Building the Kantorovich potential of five electrons on 9 sites of a honeycomb lattice

A finite lattice model has five electrons, at most one per site. Along two unit vectors at 60°, the sites are A (2,0), B (3,0), C (1,1), D (3,1), E (1,2), F (2,2), G (0,3), H (2,3), J (3,3):

   A B
  C   D
   E F
  G   H J

The softened Coulomb pair energy 120/√(r² + 1) is rounded to w = 85, 60, 54, 42, 38, 33, 32 at squared distances r² = 1, 3, 4, 7, 9, 12, 13. The mean occupations are ρ = A 0.3, B 0.3, C 0.5, D 0.6, E 0.9, F 0.9, G 0.6, H 0.5, J 0.4. A plan is a mixture of configurations (lists of occupied sites) with these means, and V is the least mean repulsion of any plan. No quantum state with these occupations has less.

The pair energies are
   B  C  D  E  F  G  H  J
A 85 85 60 60 54 42 38 32
B    60 85 54 60 38 42 38
C       54 85 60 60 42 33
D          60 85 42 60 54
E             85 85 60 42
F                60 85 60
G                   54 38
H                      85

Given any potential u on the sites, call a configuration's repulsion minus its sum of u its net energy. If c is the lowest of the 126 net energies, averaging gives V ≥ c + Σ u_i ρ_i. Start from the Hartree potential Σ_{j≠i} w_ij ρ_j, rounded: u = A 264, B 268, C 277, D 278, E 287, F 294, G 252, H 278, J 227. The lowest is BCDGH, with c = 537 − 268 − 277 − 278 − 252 − 278 = −816, so V ≥ −816 + 1368.8 = 552.8.

If every lowest configuration has at most k electrons in a set S, but ρ(S) > k, raising u on S by δ gains δ(ρ(S) − k), until a fuller configuration ties. Each step scans many sets for an S with a large gain. It lists the configurations that are lowest, then one that ties with them soonest and its present net energy. A site written twice counts double, and is raised by 2δ.
1. S = CDEF has ρ = 2.9 but gets 2 from BCDGH. BCDEH has 3 there, at 602 − 268 − 277 − 278 − 287 − 278 = −786, so δ = 30. Now u = (264, 268, 307, 308, 317, 324, 252, 278, 227), c = −876, V ≥ 579.8.
2. S = ABDEFG has ρ = 3.6 but gets 3 from BCDEH, BCDGH. ADEGH has 4 there, at 561 − 264 − 308 − 317 − 252 − 278 = −858, so δ = 18. Now u = (282, 286, 307, 326, 335, 342, 270, 278, 227), c = −930, V ≥ 590.6.
3. S = EFGHJ has ρ = 3.3 but gets at most 3 from ADEGH, BCDEH, BCDGH. BEFGJ has 4 there, at 560 − 286 − 335 − 342 − 270 − 227 = −900, so δ = 30. Now u = (282, 286, 307, 326, 365, 372, 300, 308, 257), c = −1020, V ≥ 599.6.
4. S = CE has ρ = 1.4 but gets 1 from ADEGH, BEFGJ. BCEFJ has 2 there, at 577 − 286 − 307 − 365 − 372 − 257 = −1010, so δ = 10. Now u = (282, 286, 317, 326, 375, 372, 300, 308, 257), c = −1030, V ≥ 603.6.
5. S = FH has ρ = 1.4 but gets 1 from ADEGH, BCEFJ, BEFGJ. BCEFH has 2 there, at 633 − 286 − 317 − 375 − 372 − 308 = −1025, so δ = 5. Now u = (282, 286, 317, 326, 375, 377, 300, 313, 257), c = −1035, V ≥ 605.6.
6. S = ABDF has ρ = 2.1 but gets 2 from ADEGH, BCEFH, BCEFJ, BEFGJ. ADEFG has 3 there, at 633 − 282 − 326 − 375 − 377 − 300 = −1027, so δ = 8. Now u = (290, 294, 317, 334, 375, 385, 300, 313, 257), c = −1051, V ≥ 606.4.
7. S = CDFGHJ has ρ = 3.5 but gets 3 from ADEFG, ADEGH, BCEFH, BCEFJ, BEFGJ. CDEFJ has 4 there, at 618 − 317 − 334 − 375 − 385 − 257 = −1050, so δ = 1. Now u = (290, 294, 318, 335, 375, 386, 301, 314, 258), c = −1054, V ≥ 606.9.
8. S = ACFGHJ has ρ = 3.2 but gets 3 from ADEFG, ADEGH, BCEFH, BCEFJ, BEFGJ, CDEFJ. AEFGJ has 4 there, at 558 − 290 − 375 − 386 − 301 − 258 = −1052, so δ = 2. Now u = (292, 294, 320, 335, 375, 388, 303, 316, 260), c = −1060, V ≥ 607.3.
9. S = DEEFFGHHJ has ρ = 6.2 but gets at most 6 from ADEFG, ADEGH, AEFGJ, BCEFH, BCEFJ, BCFGH, BEFGJ, CDEFJ, CDFGH, CDFGJ. ADEFH has 7 there, at 647 − 292 − 335 − 375 − 388 − 316 = −1059, so δ = 1. Now u = (292, 294, 320, 336, 377, 390, 304, 318, 261), c = −1066, V ≥ 607.5.

No set is short now, yet the lowest configurations still can't be mixed into ρ. Maximizing over all potentials at once, a linear program, gives u = (290, 292, 331, 335, 390, 390, 316, 318, 260), c = −1088 and V ≥ 607.7. Its lowest configurations do yield a plan, which attains that bound:
probability | configuration | repulsion | sum of u
0.2 | BEFGJ | 54 + 60 + 38 + 38 + 85 + 85 + 42 + 60 + 60 + 38 = 560 | 1648
0.2 | CDEFH | 54 + 85 + 60 + 42 + 60 + 85 + 60 + 85 + 60 + 85 = 676 | 1764
0.1 | ADEFG | 60 + 60 + 54 + 42 + 60 + 85 + 42 + 85 + 85 + 60 = 633 | 1721
0.1 | ADEGH | 60 + 60 + 42 + 38 + 60 + 42 + 60 + 85 + 60 + 54 = 561 | 1649
0.1 | AEFGJ | 60 + 54 + 42 + 32 + 85 + 85 + 42 + 60 + 60 + 38 = 558 | 1646
0.1 | BCEFH | 60 + 54 + 60 + 42 + 85 + 60 + 42 + 85 + 60 + 85 = 633 | 1721
0.1 | CDEFJ | 54 + 85 + 60 + 33 + 60 + 85 + 54 + 85 + 42 + 60 = 618 | 1706
0.1 | CDFGH | 54 + 60 + 60 + 42 + 85 + 42 + 60 + 60 + 85 + 54 = 602 | 1690
Hence V = 0.2·560 + 0.2·676 + 0.1·633 + 0.1·561 + 0.1·558 + 0.1·633 + 0.1·618 + 0.1·602 = 607.7, which is 76.53 below the mean field, Σ_{i<j} w_ij ρ_i ρ_j = 684.23. Relative to that 76.53, the gap was 72% initially, 22% after step 2, 2.7% after step 5, 1.0% after step 7 and 0.26% after step 9.